Temple's inequality by Wick ordering in two dimensions

(a) A particle in two dimensions has H = −∇² + V with V = x⁴/2 + y⁴/5 + x²y + 4x² + y² (ħ²/2m = 1). E₀ is its lowest energy. Enclose E₀ from the mean and variance of H in a Gaussian.
(b) As in (a), with V = x⁴ + y⁴/5 + x²y + 4x² + y².
(c) As in (a), with V = 2x⁴ + y⁴/5 + x²y + 4x² + y².

Bounds are rounded outwards (lower ones down, upper ones up), and energy variances are rounded up. Gaps and percentages come from the rounded numbers as printed.

(a) The ground state is unchanged by every reversal of coordinates that keeps V; let E₁ be the next such level. With V₀ = 25x²/9 + 16y²/9,
  V − V₀ = (1/2)(x² − y²/2 + 13/18)² + (3/40)(y² − 25/9)² + (1/2)(xy + x)² − 68/81
V₀'s first such excited state is the one that grows as y times its Gaussian, at 5/3 + 4/3 + 8/3 = 17/3, so E₁ ≥ 17/3 − 68/81 > 24/5 = ρ. If E₁ ≥ ρ, then (H − E₀)(H − ρ) ≥ 0, so a state of mean energy η < ρ and variance σ² gives Temple's bounds η − σ²/(ρ − η) ≤ E₀ ≤ η.

If a Gaussian φ² gives x the variance α, the Wick powers :x²: = x² − α, :x³: = x³ − 3αx and :x⁴: = x⁴ − 6αx² + 3α² are orthogonal, with ⟨(:xⁿ:)²⟩ = n!αⁿ. Mixed powers are their products. In them, the constant term of Hφ/φ is η and the rest gives σ².

Take φ = e^(−x² − y²/2), with variances (1/4, 1/2). Then
  Hφ/φ = x⁴/2 + y⁴/5 + x²y + 3
    = (1/2):x⁴: + (1/5):y⁴: + :x²y: + (3/4):x²: + (3/5):y²: + (1/4):y: + 519/160
  σ² = (1/2)²(3/32) + (1/5)²(3/2) + (1/16) + (3/4)²(1/8) + (3/5)²(1/2) + (1/4)²(1/2) ≤ 0.428
with 42% of that from :y²:. So η = 519/160 and E₀ ≥ 519/160 − 0.428/(24/5 − 519/160) > 2.968.

Take φ = e^(−9x²/8 − 5y²/8), with variances (2/9, 2/5). Then
  Hφ/φ = x⁴/2 + y⁴/5 + x²y − 17x²/16 − 9y²/16 + 7/2
    = (1/2):x⁴: + (1/5):y⁴: + :x²y: − (19/48):x²: − (33/400):y²: + (2/9):y: + 43321/13500
  σ² = (1/2)²(128/2187) + (1/5)²(384/625) + (16/405) + (19/48)²(8/81) + (33/400)²(8/25) + (2/9)²(2/5) ≤ 0.117
with 34% of that from :x²y:. So η = 43321/13500 and E₀ ≥ 43321/13500 − 0.117/(24/5 − 43321/13500) > 3.135.

So 3.135 ≤ E₀ ≤ 3.209, a gap of 2.3% of the zero-point energy. Numerically (uncertified) E₀ ≈ 3.1906. On the same scale the lower bounds 2.968 and 3.135 miss it by 7.0% and 1.7%, and the upper bounds 3.244 and 3.209 by 1.7% and 0.58%.

(b) With V₀ = 4x² + y²,
  V − V₀ = (x² − y²/8 + y/4 − 1/8)² + (59/320)(y² + 10y/59 − 45/59)² + (1/4)(xy + x)² + (43/236)(y + 13/43)² − 6/43
V₀'s first such excited state is the one that grows as y times its Gaussian, at 2 + 1 + 2 = 5, so E₁ ≥ 5 − 6/43 > 24/5 = ρ.

Take φ = e^(−x² − y²/2), with variances (1/4, 1/2). Then
  Hφ/φ = x⁴ + y⁴/5 + x²y + 3
    = :x⁴: + (1/5):y⁴: + :x²y: + (3/2):x²: + (3/5):y²: + (1/4):y: + 267/80
  σ² = (3/32) + (1/5)²(3/2) + (1/16) + (3/2)²(1/8) + (3/5)²(1/2) + (1/4)²(1/2) ≤ 0.709
with 40% of that from :x²:. So η = 267/80 and E₀ ≥ 267/80 − 0.709/(24/5 − 267/80) > 2.852.

Take φ = e^(−6x²/5 − 3y²/5), with variances (5/24, 5/12). Then
  Hφ/φ = x⁴ + y⁴/5 + x²y − 44x²/25 − 11y²/25 + 18/5
    = :x⁴: + (1/5):y⁴: + :x²y: − (51/100):x²: + (3/50):y²: + (5/24):y: + 1051/320
  σ² = (625/13824) + (1/5)²(625/864) + (125/3456) + (51/100)²(25/288) + (3/50)²(25/72) + (5/24)²(5/12) ≤ 0.153
with 30% of that from :x⁴:. So η = 1051/320 and E₀ ≥ 1051/320 − 0.153/(24/5 − 1051/320) > 3.183.

So 3.183 ≤ E₀ ≤ 3.285, a gap of 3.1% of the zero-point energy. Numerically (uncertified) E₀ ≈ 3.2658. On the same scale the lower bounds 2.852 and 3.183 miss it by 13% and 2.5%, and the upper bounds 3.338 and 3.285 by 2.2% and 0.59%.

(c) With V₀ = 4x² + 25y²/16,
  V − V₀ = 2(x² − y²/8 − 1/8)² + (27/160)(y² − 50/27)² + (1/2)(xy + x)² − 527/864
V₀'s first such excited state is the one that grows as y times its Gaussian, at 2 + 5/4 + 5/2 = 23/4, so E₁ ≥ 23/4 − 527/864 > 51/10 = ρ.

Take φ = e^(−3x²/2 − y²/2), with variances (1/6, 1/2). Then
  Hφ/φ = 2x⁴ + y⁴/5 + x²y − 5x² + 4
    = 2:x⁴: + (1/5):y⁴: + :x²y: − 3:x²: + (3/5):y²: + (1/6):y: + 209/60
  σ² = 2²(1/54) + (1/5)²(3/2) + (1/36) + 3²(1/18) + (3/5)²(1/2) + (1/6)²(1/2) ≤ 0.856
with 58% of that from :x²:. So η = 209/60 and E₀ ≥ 209/60 − 0.856/(51/10 − 209/60) = 85957/29100 > 2.953.

Take φ = e^(−5x²/4 − 5y²/8), with variances (1/5, 2/5). Then
  Hφ/φ = 2x⁴ + y⁴/5 + x²y − 9x²/4 − 9y²/16 + 15/4
    = 2:x⁴: + (1/5):y⁴: + :x²y: + (3/20):x²: − (33/400):y²: + (1/5):y: + 3411/1000
  σ² = 2²(24/625) + (1/5)²(384/625) + (4/125) + (3/20)²(2/25) + (33/400)²(8/25) + (1/5)²(2/5) ≤ 0.231
with 66% of that from :x⁴:. So η = 3411/1000 and E₀ ≥ 3411/1000 − 0.231/(51/10 − 3411/1000) > 3.274.

So 3.274 ≤ E₀ ≤ 3.411, a gap of 4.0% of the zero-point energy. Numerically (uncertified) E₀ ≈ 3.3929. On the same scale the lower bounds 2.953 and 3.274 miss it by 13% and 3.5%, and the upper bounds 3.484 and 3.411 by 2.7% and 0.53%.